Local energies of the spin-3/2 XXZ chain with single-ion anisotropy

Each site n ∈ ℤ has a spin Sₙ of length 3/2 (ħ = 1), and

H = Σₙ [−(SˣₙSˣₙ₊₁ + SʸₙSʸₙ₊₁) − 0.25 SᶻₙSᶻₙ₊₁ + 0.5 (Sᶻₙ)²].

Bound the ground-state energy per site, e, by Barta's inequality with Jastrow functions.

Bounds are rounded outwards (lower ones down, upper ones and ⟨H⟩ up). Gaps come from the printed bounds.

No off-diagonal element in the z basis is positive. The ground state is then nonnegative, so for any ψ > 0, e is an average of the local energy Hψ/ψ per site over configurations, and at least its minimum. For spins of length s and z component m, put ψ = φ Π √binomial(2s, s + m). A step from m to m ± 1 then contributes s ∓ m in place of a square root. Single and double arrows are m = ±½ and ±3/2.

For φ = 1 the local energy is 0.5625 on the repeated pattern ⇑, −1.9375 on ↑, −1.0625 on ⇑↑, −2.1875 on ⇑↓, −2.8125 on ⇑⇓ and −2.3125 on ↑↓, and a search of all patterns finds nothing lower than −2.8125.

For φ = Πₙ u^((Sᶻₙ)²) v^(2 SᶻₙSᶻₙ₊₁), lowering Sᶻₙ and raising Sᶻₙ₊₁ multiplies φ by u^(−2Sᶻₙ + 2Sᶻₙ₊₁ + 2) v^(−2Sᶻₙ₋₁ + 2Sᶻₙ − 2Sᶻₙ₊₁ + 2Sᶻₙ₊₂ − 2) (with the values before the move).

pattern | local energy | at u = 17/18, v = 22/23
⇑ | 0.5625 | 0.5625
↑ | 0.0625 − 2u²v⁻² | −1.8873
⇑↑ | 0.4375 − 1.5v² | −0.9349
⇑↓ | 0.8125 − 3u⁻²v⁶ | −1.7635
↑↓ | 0.1875 − 2v² − 0.5u⁴v⁻⁶ | −2.1618
↑↑↓ | −1.1875 − (2/3)u²v⁻² − (1/3)u⁴v⁻⁴ | −2.1543
↑↑↓↓ | 0.125 − v⁻² − u²v⁻² − 0.25u⁴v⁻² | −2.1603

Each piece of the local energy depends on at most four consecutive spins, so a configuration is a path through overlapping words, and the lowest is a cycle. The table shows a few, including the lowest from a search of them all, the pattern ↑↓, so e ≥ −2.1618.

A matrix-product state of bond dimension 32 gives e ≤ −2.040. Each row below optimizes one factor for every product of z components of its type and of even degree. The factors printed above were simplified, so a row of the same type can do better. A gap is the distance to −2.040 as a fraction of that bound's depth below the infinite-temperature energy of 0.625.

products | factors | e ≥ | gap | some lowest patterns | ⟨H⟩ in ψ | time
one site | 1 | −2.368 | 12% | ⇑⇓, ↑↓ | −1.851 | 0.01 s
pairs, distance ≤ 1 | 2 | −2.157 | 4.4% | ↑↓, ↑↑↓↓, ⇑↑⇓↑⇑⇓↓⇑↓⇓ | −1.958 | 0.03 s
pairs, distance ≤ 2 | 3 | −2.135 | 3.6% | ⇑⇓, ↑↓, ⇑⇑⇓⇓ | −1.980 | 0.04 s
pairs, distance ≤ 3 | 4 | −2.095 | 2.1% | ↑↓, ↑↑↓↑↓↓, ↑↑↓↓↑↓ | not computed | 0.6 s
degree ≤ 4, distance ≤ 2 | 12 | −2.120 | 3.0% | ↑↓, ⇑↑↓⇓, ⇑↑⇓↓ | −1.991 | 0.7 s
degree ≤ 4, distance ≤ 3 | 23 | −2.085 | 1.7% | ↑↓, ↑↑↓↑↓↓, ⇑↓↓⇑⇓↑↑⇓ | not computed | 9 s

So local energies and that state give −2.085 ≤ e ≤ −2.040. The lower bound comes from the optimized factors of the row “degree ≤ 4, distance ≤ 3”, by a separate certificate that is not printed. For comparison, locally translation-invariant density matrices on four spins give e ≥ −2.120 (0.2 s), a gap of 0.080, which is 1.8 times wider than the 0.045 of local energies.